Is there a gap in a qutrit chain with the moves 01 ↔ 10 and 02 ↔ 20?

Each site of an infinite chain has the states |0⟩, |1⟩, |2⟩, and H = Σhᵢ, where hᵢ acts on 2 consecutive sites as P₁ + P₂ + P₃, with orthogonal projectors on
P₁: 2|01⟩ − 3|10⟩
P₂: |02⟩ + 2|20⟩
P₃: the span of |12⟩, |21⟩, |22⟩
Bound Δ, the infimum of the positive spectrum over all finite defects and domain walls between zero-energy states.

All bounds are rounded outwards (lower ones down, upper ones up). The percentage after “at least” comes from the printed bounds, and is rounded down.

The moves conserve the counts N(1) and N(2). Up to period 3, the repeating patterns on which no term acts are 0 and 1.

Upper bounds. H maps a finite defect in such patterns only to other shapes and positions of it, and any positive level among these is at least Δ (z is the Bloch phase per step, tried at ±1). A search of hundreds of defects for low levels gave these examples:
- …000 2 000… only hops, in steps of 1. On it 5H = 5 + 2z + 2z⁻¹. At z = −1 this is 1/5.
- …000 1 000… only hops, in steps of 1. On it 13H = 13 − 6z − 6z⁻¹. At z = 1 this is 1/13.

On 3 sites, h₁+h₂ splits the strings on which it acts into connected classes:
001 010 100 (and 1 more with this spectrum): [[4,−6,0], [−6,13,−6], [0,−6,9]]/13, eigenvalues 0, 7/13, 19/13
002 020 200: [[1,2,0], [2,5,2], [0,2,4]]/5, eigenvalues 0, 3/5, 7/5
012 102 120: [[85,−30,0], [−30,58,26], [0,26,117]]/65, characteristic polynomial (x − 2)(65x² − 130x + 49), eigenvalues (65 − 4√65)/65, (65 + 4√65)/65, 2
021 201 210: [[78,26,0], [26,72,−30], [0,−30,110]]/65, characteristic polynomial (x − 2)(65x² − 130x + 56), eigenvalues (65 − 3√65)/65, (65 + 3√65)/65, 2
022 202 220: [[6,2,0], [2,5,2], [0,2,9]]/5, eigenvalues 3/5, 7/5, 2
112 (and 1 more with this spectrum): 1
121 (and 4 more with this spectrum): 2

Lower bounds. Let εₘ be the least nonzero level of m consecutive terms with open ends. Terms more than 1 apart commute, so their products are ≥ 0, and ‖h‖ ≤ 1. Squaring the block and adding its translates, as Knabe did, then gives Δ ≥ (mεₘ − 1)/(m − 1). Gosset and Mozgunov's weights j(m + 1 − j) on the terms give (ε₇ − 1/12) at m = 7. A semidefinite program also finds a γ for which H² − γH splits into positive m-term pieces and positive distant products, so Δ ≥ γ.
m | largest matrix | εₘ ≥ | in the class of | Knabe | Gosset–Mozgunov | unknowns in the program | γ | seconds
2 | 3 | 0.5038 | 012 | 0.0076 | 0.0076 | 5 | 0.0769230 | 0.05
3 | 6 | 0.3176 | 0012 | none | 0.0244 | – | not run | 0.02
4 | 10 | 0.2310 | 00012 | none | 0.0369 | – | not run | 0.04
5 | 20 | 0.1842 | 000012 | none | 0.0452 | – | not run | 0.1
6 | 35 | 0.1562 | 0000012 | none | 0.0508 | – | not run | 0.2
7 | 70 | 0.1380 | 00000012 | none | 0.0546 | – | not run | 0.6

A short certificate, checked exactly, is M = {h₁,h₂} + ΣᵢΣ_P aᵢ(P) Pᵢ ≥ 0, where h = ΣP:
projector | a₁, a₂ | 1 − Σa
P₁ | 6/13, 6/13 | 1/13
P₂ | 1/2, 11/26 | 1/13
P₃ | 1/3, 23/39 | 1/13
The anticommutators have total weight 1 at distance 1, as in H², and farther terms commute and have products ≥ 0. So the translates of M add up to at most H² − (1/13)H, and Δ ≥ 1/13. On each class of connected states on which a term acts, M is
001 010 100 (and 1 more with this spectrum): [[24,−60,36], [−60,150,−90], [36,−90,54]]/169, eigenvalues 0 (×2), 228/169
002 020 200: [[55,162,104], [162,493,338], [104,338,260]]/650, characteristic polynomial x(32500x² − 40400x + 1407), eigenvalues 0, 0.0359, 1.21
012 102 120: [[6830,−3888,−936], [−3888,3453,4290], [−936,4290,11518]]/5070, eigenvalues 0.0000494, 1.49, 2.81
021 201 210: [[5525,3666,−936], [3666,5244,−5292], [−936,−5292,10330]]/5070, eigenvalues 0.0828, 1.21, 2.87
022 202 220: [[2125,1326,312], [1326,1569,1734], [312,1734,4430]]/1950, eigenvalues 0.0699, 1.29, 2.81
112: 23/39
121 (and 4 more with this spectrum): 38/13
211: 1/3

The certificate meets the last defect's level, so Δ = 1/13 exactly. The level ε₇ exceeds Δ by at least 79%.